Three-index conditions on a few orbitals: GeSe at 3.1 Å, (10e, 8o)

The bond is stretched from 2.14 to 3.1 Å. H is the Coulomb Hamiltonian of 10 electrons in the 8 natural orbitals of a ¹A₁ CASSCF/cc-pVDZ solution, with 28 inner orbitals (14 a₁, 2 a₂, 6 b₁, 6 b₂) kept full. This finite model is defined by its integrals in double precision, and its lower bounds say nothing about the continuum.

Orbitals (C2v labels; main atomic weights):
1 (a₁): Se 4sσ
2 (a₁): Ge 4sσ
3 (a₁): σ; Se 4p 67%, Ge 4p 32%
4 (b₁), 5 (b₂): π; Se 4p 78%, Ge 4p 22%
6 (b₁), 7 (b₂): π*; Ge 4p 78%, Se 4p 22%
8 (a₁): σ*; Ge 4p 66%, Se 4p 30%

The determinant Φ with occupations |22222000⟩ lies at −4475.0076 hartree. E is H's lowest singlet eigenvalue, in millihartree (mEh) from there, and −E will be called the correlation energy. On which orbitals must T1 and T2′ be imposed to mend the DQG lower bound?

Energy bounds are rounded outwards (lower ones down, upper ones up). The gaps and percentages that follow come from the printed numbers.

⟨H⟩ is linear in the one- and two-electron density matrices (the moments), so its minimum under conditions that every state obeys is a lower bound, here certified in interval arithmetic. The minimizing moments are called the optimum. With annihilators a, occupations n = a†a and their total N, ⟨B†B⟩ ≥ 0 for any linear combination B of monomials aa (D), a†a† (Q) or a†a (G). For aaa (T1) or a†aa (T2), the three-electron terms cancel in ⟨B†B + BB†⟩ ≥ 0. T2′ is ⟨B†B + CC†⟩ ≥ 0, where C is of type a†aa and B adds single annihilators to it. The moments are spin-invariant, and obey the sum rules ⟨X(N − 10)⟩ = ⟨XS_z⟩ = 0 for X = 1 or a†a.

Full CI (328 ¹A₁ functions) gives a state Ψ with the leading weights |22222000⟩ 0.700, |22211110⟩ 0.052, |22220020⟩ 0.044, |22202200⟩ 0.044, |22112101⟩ 0.024, |22121011⟩ 0.024 and occupations 1.999, 1.972, 1.854, 1.755, 1.755, 0.256, 0.256, 0.153. Ψ proves E ≤ −148.28 and is numerically exact, so a lower bound's gap to that is its own slack. DQG gives E ≥ −163.00 in 0.2 s, a gap of 14.72 mEh, or 9.9% of the correlation energy.

Restricted to k orbitals, T1 and T2′ are matrices with one row for each operator, or k(2k² − k + 1) spin-adapted rows. The DQG optimum, with (uncertified) occupations 1.998, 1.951, 1.849, 1.724, 1.724, 0.295, 0.295, 0.164, violates them by over 10⁻⁵ on 5 of the 28 pairs, 26 of the 56 triples and 57 of the 70 quadruples of orbitals. An eigenvalue is the least value of a condition's mean square over B with coefficients of norm 1. Each line below adds the conditions on one of the most violated sets to DQG, or on all sets of a size at once, as separate matrices.
orbitals | rows | lowest eigenvalue | E ≥ | DQG gap closed
{2,8} | 14 | −0.0043 | −162.89 | 0.7%
{2,7} | 14 | −0.0016 | −162.99 | 0.1%
{3,6,7} | 48 | −0.010 | −162.90 | 0.7%
{2,3,8} | 48 | −0.0096 | −162.04 | 6.5%
{2,4,8} | 48 | −0.0086 | −162.72 | 1.9%
{3,6,7,8} | 116 | −0.014 | −162.69 | 2.1%
{3,4,6,7} | 116 | −0.013 | −162.84 | 1.1%
{3,5,6,7} | 116 | −0.013 | −162.84 | 1.1%
{2,3,4,6} | 116 | −0.012 | −162.42 | 3.9%
all pairs | 392 | – | −162.53 | 3.2%
all triples | 2688 | – | −161.14 | 13%
all quadruples | 8120 | – | −159.92 | 21%

Now grow the best of those quadruples, 2 [Ge 4sσ], 3 [σ], 4 [π] and 6 [π*], by adding each time the orbital that exposes the lowest eigenvalue. The DQG optimum violates T1 on the set. Take B₁ = a₆↑a₂↓a₂↑ and B₂ = a₆↑a₄↓a₄↑ (braces are anticommutators).
rounded mean of | Ψ | DQG
{B₁†, B₁} = n₂↑n₂↓n₆↑ + (1−n₂↑)(1−n₂↓)(1−n₆↑) = 1 − n₂↑ − n₂↓ − n₆↑ + n₂↑n₂↓ + n₂↑n₆↑ + n₂↓n₆↑ | 0.1272 | 0.1318
{B₂†, B₂} = n₄↑n₄↓n₆↑ + (1−n₄↑)(1−n₄↓)(1−n₆↑) | 0.0065 | 0.0012
{B₁†, B₂} = [n₆↑ + (1−n₆↑)]a†₂↑a†₂↓a₄↓a₄↑ = a†₂↑a†₂↓a₄↓a₄↑ | 0.0114 | 0.0199
In the last column the cross term's size exceeds the Cauchy–Schwarz limit √(0.1318×0.0012) = 0.0126. For B = B₁ − 5B₂, ⟨B†B + BB†⟩ = 0.1318 + 25×0.0012 − 10×0.0199 = −0.0372, against 0.1757 in Ψ.
The DQG optimum violates T2′ on the set. Take B₁ = n₂↑a₄↑, B₂ = n₂↓a₄↑ and B₃ = a†₂↓a₆↓a₂↑.
rounded mean of | Ψ | DQG
{B₁†, B₁} = n₂↑n₄↑ + n₂↑(1−n₄↑) = n₂↑ | 0.9858 | 0.9753
{B₂†, B₂} = n₂↓n₄↑ + n₂↓(1−n₄↑) | 0.9858 | 0.9753
{B₃†, B₃} = n₂↑(1−n₂↓)n₆↓ + (1−n₂↑)n₂↓(1−n₆↓) | 0.0010 | −0.0001
{B₁†, B₂} = n₂↑n₂↓n₄↑ + n₂↑n₂↓(1−n₄↑) = n₂↑n₂↓ | 0.9848 | 0.9740
{B₁†, B₃} = −a†₂↓a₆↓a₂↑a†₂↑a†₄↑a₂↑ = a†₂↓a†₄↑a₆↓a₂↑ | 0.0000 | 0.0044
{B₂†, B₃} = −a†₂↓a†₄↑a₂↓a†₂↓a₆↓a₂↑ = −a†₂↓a†₄↑a₆↓a₂↑ | 0.0000 | −0.0044
The last column's −0.0001 for B₃ is already impossible, and the cross terms make it worse. For B = B₁ − B₂ − B₃, ⟨B†B + BB†⟩ = 0.9753 + 0.9753 − 0.0001 − 2×0.9740 − 2×0.0044 − 2×0.0044 = −0.0151, against 0.0030 in Ψ. With 116 rows on {2,3,4,6} (0.2 s), E ≥ −162.42: 3.9% of the DQG gap is closed.

Adding orbital 1, 5, 7 or 8 would expose an eigenvalue of −0.0023, −0.0047, −0.0068 or −0.020, so 8 [σ*] is next. The previous optimum violates T1 on the enlarged set. Take B₁ = a₈↓a₈↑a₃↑ and B₂ = a₈↑a₃↑a₂↓.
rounded mean of | Ψ | optimum
{B₁†, B₁} = n₃↑n₈↑n₈↓ + (1−n₃↑)(1−n₈↑)(1−n₈↓) = 1 − n₃↑ − n₈↑ − n₈↓ + n₃↑n₈↑ + n₃↑n₈↓ + n₈↑n₈↓ | 0.0049 | 0.0059
{B₂†, B₂} = n₂↓n₃↑n₈↑ + (1−n₂↓)(1−n₃↑)(1−n₈↑) | 0.0086 | −0.0007
{B₁†, B₂} = [n₃↑n₈↑ − (1−n₃↑)(1−n₈↑)]a†₈↓a₂↓ = −(1 − n₃↑ − n₈↑)a†₈↓a₂↓ | 0.0002 | 0.0058
The last column's −0.0007 for B₂ is already impossible, and the cross term makes it worse. For B = B₁ − B₂, ⟨B†B + BB†⟩ = 0.0059 − 0.0007 − 2×0.0058 = −0.0064, against 0.0131 in Ψ.
The previous optimum violates T2′ on the enlarged set. Take B₁ = a†₂↓a₃↓a₂↑ and B₂ = a†₂↓a₈↓a₂↑.
rounded mean of | Ψ | optimum
{B₁†, B₁} = n₂↑(1−n₂↓)n₃↓ + (1−n₂↑)n₂↓(1−n₃↓) = n₂↓ − n₂↑n₂↓ + n₂↑n₃↓ − n₂↓n₃↓ | 0.0015 | 0.0020
{B₂†, B₂} = n₂↑(1−n₂↓)n₈↓ + (1−n₂↑)n₂↓(1−n₈↓) | 0.0009 | −0.0007
{B₁†, B₂} = [n₂↑(1−n₂↓) − (1−n₂↑)n₂↓]a†₃↓a₈↓ = (n₂↑ − n₂↓)a†₃↓a₈↓ | 0.0000 | −0.0028
The last column's −0.0007 for B₂ is already impossible, and the cross term makes it worse. For B = B₁ + B₂, ⟨B†B + BB†⟩ = 0.0020 − 0.0007 − 2×0.0028 = −0.0043, against 0.0024 in Ψ. With 230 rows on {2,3,4,6,8} (0.4 s), E ≥ −160.52: 17% of the DQG gap is closed.

Adding orbital 1, 5 or 7 would expose an eigenvalue of −0.0022, −0.0095 or −0.0091, so 5 [π] is next. The previous optimum violates T2′ on the enlarged set. For B = a†₂↓a₅↑a₂↑, {B†, B} = n₂↑(1−n₂↓)n₅↑ + (1−n₂↑)n₂↓(1−n₅↑) = n₂↓ − n₂↑n₂↓ + n₂↑n₅↑ − n₂↓n₅↑ has the mean 0.0008 in Ψ, but −0.0014 in that optimum. With 402 rows on {2,3,4,5,6,8} (0.4 s), E ≥ −159.82: 22% of the DQG gap is closed.

Adding orbital 1 or 7 would expose an eigenvalue of −0.0027 or −0.033, so 7 [π*] is next. The previous optimum violates T1 on the enlarged set. For B = a₇↑a₅↓a₅↑, {B†, B} = n₅↑n₅↓n₇↑ + (1−n₅↑)(1−n₅↓)(1−n₇↑) = 1 − n₅↑ − n₅↓ − n₇↑ + n₅↑n₅↓ + n₅↑n₇↑ + n₅↓n₇↑ has the mean 0.006 in Ψ, but −0.004 in that optimum.
The previous optimum violates T2′ on the enlarged set. Take B₁ = a†₄↓a₅↓a₅↑, B₂ = a†₆↓a₇↓a₅↑ and B₃ = a†₆↑a₇↑a₅↑.
rounded mean of | Ψ | optimum
{B₁†, B₁} = (1−n₄↓)n₅↑n₅↓ + n₄↓(1−n₅↑)(1−n₅↓) = n₄↓ − n₄↓n₅↑ − n₄↓n₅↓ + n₅↑n₅↓ | 0.1217 | 0.1555
{B₂†, B₂} = n₅↑(1−n₆↓)n₇↓ + (1−n₅↑)n₆↓(1−n₇↓) | 0.0659 | 0.0613
{B₃†, B₃} = n₅↑(1−n₆↑)n₇↑ + (1−n₅↑)n₆↑(1−n₇↑) | 0.0199 | 0.0196
{B₁†, B₂} = [n₅↑ + (1−n₅↑)]a†₅↓a†₆↓a₇↓a₄↓ = a†₅↓a†₆↓a₇↓a₄↓ | 0.0805 | 0.0974
{B₁†, B₃} = [n₅↑ + (1−n₅↑)]a†₅↓a†₆↑a₇↑a₄↓ = a†₅↓a†₆↑a₇↑a₄↓ | 0.0338 | 0.0483
{B₂†, B₃} = −[n₅↑ + (1−n₅↑)]a†₆↑a†₇↓a₇↑a₆↓ = −a†₆↑a†₇↓a₇↑a₆↓ | 0.0173 | 0.0212
For B = B₁ − B₂ − B₃, the last column gives ⟨B†B + BB†⟩ = 0.1555 + 0.0613 + 0.0196 − 2×0.0974 − 2×0.0483 + 2×0.0212 = −0.0126, against 0.0135 in Ψ. With 644 rows on {2,3,4,5,6,7,8} (1.1 s), E ≥ −152.98: 68% of the DQG gap is closed.

Orbital 1 [Se 4sσ] comes last. With 968 rows on {1,2,3,4,5,6,7,8} (2.3 s), E ≥ −151.42: 79% of the DQG gap is closed, and 3.14 mEh (2.1% of the correlation energy) is left.

Leaving one orbital out loses part of the full gain, from DQG to T1 and T2′ on all orbitals:
orbital | occupation in Ψ | E ≥ | share of the full gain lost
1 [Se 4sσ] | 1.999 | −152.98 | 13%
2 [Ge 4sσ] | 1.972 | −158.85 | 64%
3 [σ] | 1.854 | −159.89 | 73%
4 [π] | 1.755 | −159.06 | 66%
5 [π] | 1.755 | −159.06 | 66%
6 [π*] | 0.256 | −159.17 | 67%
7 [π*] | 0.256 | −159.17 | 67%
8 [σ*] | 0.153 | −160.24 | 76%

So 7 of the 8 orbitals, with 67% of the rows, bring 87% of what all 8 gain.